A two-dimensional exciton on an ionized donor in a cavity of radius 0.4: a lower bound from the local energy, built term by term

Particles 1 and 2 move in the xy plane with masses 1 and 2 and charges −1 and 1, around a fixed particle 3 of charge 1. The distances of 1 and 2 from 3 are a and b, and from each other u. Throughout, ∇² stands for Σ∇ᵢ²/mᵢ and ∇f·∇g for Σ∇ᵢf·∇ᵢg/mᵢ, summed over the moving particles. A hard wall confines them to a ≤ 0.4 and b ≤ 0.4. E is the ground-state energy. In units with ħ = 1, in which the Coulomb energy of unit charges at unit distance is 1,
  H = −∇²/2 + V, with V = −1/a + 1/b − 1/u.
A large variational calculation gives E ≈ 18.849 (computed). The task is to prove a lower bound without a basis set.

The configurations are |a − b| ≤ u ≤ a + b, with a ≤ 0.4 and b ≤ 0.4. The cosines of the triangle's angles at 1, 2 and 3 are c₁ = (a² + u² − b²)/(2au), c₂ = (b² + u² − a²)/(2bu) and c = (a² + b² − u²)/(2ab). The lowest state is unique and has no nodes, so it is a function of a, b and u. With Δ = ∇²,
  |∇a|² = 1, |∇b|² = 1/2, |∇u|² = 3/2, ∇a·∇b = 0, ∇a·∇u = c₁, ∇b·∇u = c₂/2, Δa = 1/a, Δb = 1/(2b), Δu = 3/(2u).

The local energy of φ = exp(−S) is
  W = Hφ/φ = V + ΔS/2 − |∇S|²/2.
For any state ψ of this form, integration by parts gives ⟨ψ|H − W|ψ⟩ = ∫|∇ψ − ψ∇φ/φ|²/2 ≥ 0, so E ≥ inf W (Barta's inequality). Here S must be finite inside the region. It may have cusps, but no kink across a surface, which would add a delta function to W. W is concave in the coefficients of S, so optimizing them is a convex problem with one constraint for each configuration, and only a few constraints are active. Adding a multiple of f to S changes W at the rate Δf/2 − ∇S·∇f. It can raise the best bound by at most its coefficient times the sum of these rates, weighted by the active constraints' Lagrange multipliers. Limits are for ε → 0⁺. Where W diverges, the constraint is that its leading coefficient is not negative, and the rates are those of that coefficient. The rates use the printed coefficients. Multipliers and optimized values are only computed. The multipliers add up to 1, apart from those where W diverges, and negligible ones are left out. “Proved” means that W ≥ the bound, with its denominators cleared, was verified rigorously for all configurations by Bernstein subdivision. Proved bounds are rounded down, and the gaps and their percentages come from the bounds and E as printed.

Start with S = αa + βb + γu + δ ln(0.16 − a²) + η ln(0.16 − b²), for which
  W = (α − 2)/(2a) + (β + 4)/(4b) + (3γ − 4)/(4u) − 3γ²/4 − 2δ/(0.16 − a²) − 2δa²/(0.16 − a²)² − η/(0.16 − b²) − ηb²/(0.16 − b²)² − (α − 2δa/(0.16 − a²))²/2 − (β − 2ηb/(0.16 − b²))²/4 − γc₁(α − 2δa/(0.16 − a²)) − γc₂(β − 2ηb/(0.16 − b²))/2.
With η = −1, δ = −0.7, γ = 1.34, β = −1 and α = 2, E ≥ 10.8 is proved, which leaves a gap of 8.0 to the computed E.
At the optimum, the active constraints are:
  (1) a = 0.23, b = 0.18, u = 0.41 (in line on opposite sides of 3): multiplier 1
  (2) a = 0.3 − ε, b = 0.4 − ε, u = 0.1 (particle 2 at the wall, in line on the same side of 3): ε²W → −η²/4 − η/4, multiplier 23
  (3) a = ε, b = 0.1 + ε, u = 0.1 (particle 1 at 3, in line on the same side of 3): εW → α/2 − 1, multiplier 8.7
  (4) a = 0.1, b = 0.1, u = ε (particles 1 and 2 together): εW → 3γ/4 − 1, multiplier 8.1
Constraint (1) lies on a = b + ℓ, u = 2b + ℓ for some ℓ, where
  W = (β + 4)/(4b) − 50δ/((2 + 5b + 5ℓ)(2 − 5b − 5ℓ)) − 1250δ(b + ℓ)²/((2 + 5b + 5ℓ)²(2 − 5b − 5ℓ)²) + (3γ − 4)/(4(2b + ℓ)) − 25η/(4 − 25b²) − 625ηb²/(4 − 25b²)² + (α − 2)/(2(b + ℓ)) − (α + γ − 50δ(b + ℓ)/((2 + 5b + 5ℓ)(2 − 5b − 5ℓ)))²/2 − (β + γ − 50ηb/(4 − 25b²))²/4.

Each new term comes from a scan of simple ones, with constants sized from the variational wave function. Every candidate in turn is added, with all the coefficients roughly optimized, and one is picked by how much of the gap it closes, with a penalty for a long Δf. The other candidates shown are sampled afterwards, favouring those that gain, but leaving out any that beat it or nearly tie. Pairs of the candidates shown are tried too, though some may be skipped. A pair is kept only if it looks clearly better than those tried that include the term picked and have no tiny coefficient. The search also tries dropping a term that it added earlier, or changing any constant in it. These tries are reported only when they are adopted.

Round 1. About 210 candidates are tried for a term ζf, including these:
  f = (b − u)³/(0.05 + a)², Δf = 3(b − u)²/(2b(0.05 + a)²) − 9(b − u)²/(2u(0.05 + a)²) + 6(2 − c₂)(b − u)/(0.05 + a)² − 2(b − u)³/(a(0.05 + a)³) + 12c₁(b − u)²/(0.05 + a)³ + 6(b − u)³/(0.05 + a)⁴.
  f = abu/(0.2 + a + b + u)².
  f = (a² − b²)/(0.5 + u), Δf = 2/(0.5 + u) − 3(a² − b²)/(2u(0.5 + u)²) − 4ac₁/(0.5 + u)² + 2bc₂/(0.5 + u)² + 3(a² − b²)/(0.5 + u)³.
  f = ln(0.05 + a² + b²), Δf = 6/(0.05 + a² + b²) − 4a²/(0.05 + a² + b²)² − 2b²/(0.05 + a² + b²)².
Two more from the sample are left out, because their weighted sums of rates are unreliable.
With all the coefficients optimized again:
  f | rates at (1), (2), (3), (4) | weighted sum | best ζ | bound
  (b − u)³/(0.05 + a)² | 7.0, 0, 0, −1 | −1.1 | no gain (meaning under about 1% of what is left to gain)
  abu/(0.2 + a + b + u)² | −0.35, 0, 0.031, 0.047 | 0.30 | no gain
  (a² − b²)/(0.5 + u) | −1.6, 0, 0, 0 | −1.6 | −1.8 | 13.8
  ln(0.05 + a² + b²) | −11, 0, 0, 0 | −11 | −0.15 | 12.5
Keep (a² − b²)/(0.5 + u), so that S = αa + βb + γu + δ ln(0.16 − a²) + η ln(0.16 − b²) + ζ(a² − b²)/(0.5 + u).
With ζ = −1.8, η = −1, δ = −1, γ = 1.34, β = −2 and α = 2, E ≥ 13.7 is proved, which leaves a gap of 5.1.
At the optimum, the active constraints are:
  (1) a = 0.139, b = 0.177, u = 0.316 (in line on opposite sides of 3): multiplier 1
  (2) a = 0.3 − ε, b = 0.4 − ε, u = 0.1 (particle 2 at the wall, in line on the same side of 3): ε²W → −η²/4 − η/4, multiplier 23
  (3) a = 0.4 − ε, b = 0.3 − ε, u = 0.1 (particle 1 at the wall, in line on the same side of 3): ε²W → −δ²/2 − δ/2, multiplier 14
  (4) a = 0.1, b = 0.1, u = ε (particles 1 and 2 together): εW → 3γ/4 − 1, multiplier 4.9
  (5) a = ε, b = 0.1 + ε, u = 0.1 (particle 1 at 3, in line on the same side of 3): εW → α/2 − 1, multiplier 2.1

Round 2. About 210 candidates are tried for a term κf, including these:
  f = b², Δf = 2.
  f = bu/(0.5 + b + u)², Δf = 3b/(2u(0.5 + b + u)²) + u/(2b(0.5 + b + u)²) + c₂/(0.5 + b + u)² − b(9 + 2c₂)/(0.5 + b + u)³ − u(3 + 2c₂)/(0.5 + b + u)³ + 6bu(2 + c₂)/(0.5 + b + u)⁴.
  f = bu/(1 + b + u)², Δf = 3b/(2u(1 + b + u)²) + u/(2b(1 + b + u)²) + c₂/(1 + b + u)² − b(9 + 2c₂)/(1 + b + u)³ − u(3 + 2c₂)/(1 + b + u)³ + 6bu(2 + c₂)/(1 + b + u)⁴.
  f = au/(a + b + u), Δf = (a⁴ + 3a³b − 2a³u + 4a²b² − 4ab²u − 2b⁴ + 4b²u² + 2bu³)/(2abu(a + b + u)²).
  f = (u − a)/(1 + a + u), Δf = −1/(a(1 + a + u)) + 3/(2u(1 + a + u)) − (u − a)/(a(1 + a + u)²) − 3(u − a)/(2u(1 + a + u)²) − 1/(1 + a + u)² + (5 + 4c₁)(u − a)/(1 + a + u)³.
  f = 1/(1 + a + b), Δf = −1/(a(1 + a + b)²) − 1/(2b(1 + a + b)²) + 3/(1 + a + b)³.
With all the coefficients optimized again:
  f | rates at (1), (2), (3), (4), (5) | weighted sum | best κ | bound
  b² | 0.50, 0, 0, 0, 0 | 0.5 | 4.0 | 15.7
  bu/(0.5 + b + u)² | −0.59, 0, 0, 0.21, 0 | 0.44 | no gain
  bu/(1 + b + u)² | −0.25, 0, 0, 0.062, 0 | 0.054 | no gain
  au/(a + b + u) | −0.83, 0, 0, 0.38, 0.25 | 1.6 | 0.47 | 14.5
  (u − a)/(1 + a + u) | −1.4, 0, 0, 0.74, −0.50 | 1.2 | 1.9 | 15.5
  1/(1 + a + b) | 1.3, 0, 0, 0, −0.41 | 0.44 | 0.92 | 14.0
Keep b², so that S = αa + βb + γu + δ ln(0.16 − a²) + η ln(0.16 − b²) + ζ(a² − b²)/(0.5 + u) + κb².
With κ = 4, ζ = −1.7, η = −0.99, δ = −1, γ = 1.34, β = −3.3 and α = 2, E ≥ 15.6 is proved, which leaves a gap of 3.2.
At the optimum, the active constraints are:
  (1) a = 0.176, b = 0.233, u = 0.409 (in line on opposite sides of 3): multiplier 0.818
  (2) a = 0.071, b = 0.048, u = 0.023 (in line on the same side of 3): multiplier 0.18
  (3) a = 0.29, b = 0.39, u = 0.1 (in line on the same side of 3): multiplier 0.002
  (4) a = 0.4 − ε, b = 0.3 − ε, u = 0.1 (particle 1 at the wall, in line on the same side of 3): ε²W → −δ²/2 − δ/2, multiplier 11
  (5) a = ε, b = 0.1 + ε, u = 0.1 (particle 1 at 3, in line on the same side of 3): εW → α/2 − 1, multiplier 2.9

Round 3. About 210 candidates are tried for a term νf, including these:
  f = u(a − b)/(1 + a + b).
  f = bu/(1 + b + u)².
  f = u², Δf = 6.
  f = ln(0.05 + a − b + u), Δf = 1/(a(0.05 + a − b + u)) − 1/(2b(0.05 + a − b + u)) + 3/(2u(0.05 + a − b + u)) − (3 + 2c₁ − c₂)/(0.05 + a − b + u)².
  f = u²/(1 + a + b)², Δf = 6/(1 + a + b)² − 2u²/(a(1 + a + b)³) − u²/(b(1 + a + b)³) − 4u(2c₁ + c₂)/(1 + a + b)³ + 9u²/(1 + a + b)⁴.
  f = ln(0.03 + (a − b)²), Δf = 2(a − b)/(a(0.03 + (a − b)²)) − (a − b)/(b(0.03 + (a − b)²)) + 3/(0.03 + (a − b)²) − 6(a − b)²/(0.03 + (a − b)²)².
  f = au/(0.1 + a + u), Δf = 3a/(2u(0.1 + a + u)) + u/(a(0.1 + a + u)) + 2c₁/(0.1 + a + u) − a(9 + 4c₁)/(2(0.1 + a + u)²) − u(3 + 2c₁)/(0.1 + a + u)² + au(5 + 4c₁)/(0.1 + a + u)³.
With all the coefficients optimized again:
  f | rates at (1), (2), (3), (4), (5) | weighted sum | best ν | bound
  u(a − b)/(1 + a + b) | 0.18, 1.8, 3.7, 0, 0.050 | 0.62 | 0.43 | 15.9
  bu/(1 + b + u)² | −0.52, 0.70, −6.8, 0, 0 | −0.31 | no gain
  u² | −3.5, 2.7, −5.7, 0, 0 | −2.4 | −0.81 | 16.8
  ln(0.05 + a − b + u) | −30, −81, 170, 0, 10 | −9.8 | no gain
  u²/(1 + a + b)² | −2.0, 2.2, −1.7, 0, −0.0075 | −1.3 | −1.6 | 17.1
  ln(0.03 + (a − b)²) | 40, 42, −200, 0, −2.5 | 33 | 0.0042 | 15.8
  au/(0.1 + a + u) | −2.0, 9.2, −20, 0, 0.25 | 0.71 | no gain
Keep u²/(1 + a + b)², so that S = αa + βb + γu + δ ln(0.16 − a²) + η ln(0.16 − b²) + ζ(a² − b²)/(0.5 + u) + κb² + νu²/(1 + a + b)².
With ν = −1.5, κ = 4, ζ = −1.1, η = −0.98, δ = −1, γ = 1.37, β = −2.43 and α = 2, E ≥ 17.05 is proved, which leaves a gap of 1.8.
At the optimum, the active constraints are:
  (1) a = 0.152, b = 0.228, u = 0.336 (123° apart as seen from 3): multiplier 0.58
  (2) a = 0.147, b = 0.088, u = 0.059 (in line on the same side of 3): multiplier 0.37
  (3) a = 0.17, b = 0.354, u = 0.184 (in line on the same side of 3): multiplier 0.05
  (4) a = 0.4 − ε, b = 0.3 − ε, u = 0.1 (particle 1 at the wall, in line on the same side of 3): ε²W → −δ²/2 − δ/2, multiplier 14
  (5) a = ε, b = 0.05 + ε, u = 0.05 + 2ε (particle 1 at 3, in line on opposite sides of 3): εW → α/2 − 20ν/9261 − 1, multiplier 2.7

Round 4. About 200 candidates are tried for a term τf, including these:
  f = bu/(0.2 + a + b + u).
  f = a²/(0.1 + b + u)², Δf = 4/(0.1 + b + u)² − a²/(b(0.1 + b + u)³) − 3a²/(u(0.1 + b + u)³) − 8ac₁/(0.1 + b + u)³ + 6a²(2 + c₂)/(0.1 + b + u)⁴.
  f = ab/(a + b), Δf = (a − b)(a³ − 2b³)/(2ab(a + b)³).
  f = (a² − b²)/(0.2 + u), Δf = 2/(0.2 + u) − 3(a² − b²)/(2u(0.2 + u)²) − 4ac₁/(0.2 + u)² + 2bc₂/(0.2 + u)² + 3(a² − b²)/(0.2 + u)³.
  f = au/(0.3 + a + u)², Δf = 3a/(2u(0.3 + a + u)²) + u/(a(0.3 + a + u)²) + 2c₁/(0.3 + a + u)² − a(9 + 4c₁)/(0.3 + a + u)³ − 2u(3 + 2c₁)/(0.3 + a + u)³ + 3au(5 + 4c₁)/(0.3 + a + u)⁴.
  f = (a − b)²/(1 + a + b)², Δf = 2(a − b)/(a(1 + a + b)²) − (a − b)/(b(1 + a + b)²) + 3/(1 + a + b)² − 2(a − b)²/(a(1 + a + b)³) − (a − b)²/(b(1 + a + b)³) − 4(a − b)/(1 + a + b)³ + 9(a − b)²/(1 + a + b)⁴.
With all the coefficients optimized again:
  f | rates at (1), (2), (3), (4), (5) | weighted sum | best τ | bound
  bu/(0.2 + a + b + u) | −1.0, −0.064, −2.5, 0, −0.014 | −0.77 | −0.29 | 17.19
  a²/(0.1 + b + u)² | 1.6, −43, 9.7, 0, 0 | −14 | −0.025 | 17.35
  ab/(a + b) | −1.86, −0.219, −2.18, 0, 0.5 | 0.081 | no gain
  (a² − b²)/(0.2 + u) | 0.54, −8.1, 20, 0, 0 | −1.7 | −0.25 | 17.40
  au/(0.3 + a + u)² | −1.56, 1.18, −3.43, 0, 0.204 | −0.089 | no gain
  (a − b)²/(1 + a + b)² | 0.86, 0.53, −0.65, 0, −0.048 | 0.53 | 0.48 | 17.25
Keep (a² − b²)/(0.2 + u), so that S = αa + βb + γu + δ ln(0.16 − a²) + η ln(0.16 − b²) + ζ(a² − b²)/(0.5 + u) + κb² + νu²/(1 + a + b)² + τ(a² − b²)/(0.2 + u).
With τ = −0.25, ν = −1.6, κ = 4.3, ζ = −0.5, η = −0.978, δ = −1, γ = 1.34, β = −2.45 and α = 2, E ≥ 17.36 is proved, which leaves a gap of 1.5.

So far, S = 2a − 2.45b + 1.34u − ln(0.16 − a²) − 0.978 ln(0.16 − b²) − 0.5(a² − b²)/(0.5 + u) + 4.3b² − 1.6u²/(1 + a + b)² − 0.25(a² − b²)/(0.2 + u)
gives E ≥ 17.36. The gap is 18% of the first one. Optimized, all the terms give 17.40, and leaving out one that was added earlier would give:
  without (a² − b²)/(0.5 + u): 17.02
  without b²: 15.4
  without u²/(1 + a + b)²: 15.9

The search went further. Those steps are left out, as each gained little or was not proved, but they did lead to a better bound. The best one proved is E ≥ 17.49, which leaves a gap of 1.4, and comes from
  S = 2a − 3.92b + 1.34u − ln(0.16 − a²) − 0.95 ln(0.16 − b²) − 0.54(a² − b²)/(0.5 + u) + 6b² − 1.5u²/(1 + a + b)² − 0.25(a² − b²)/(0.2 + u) + 0.09 ln(0.01 + b²).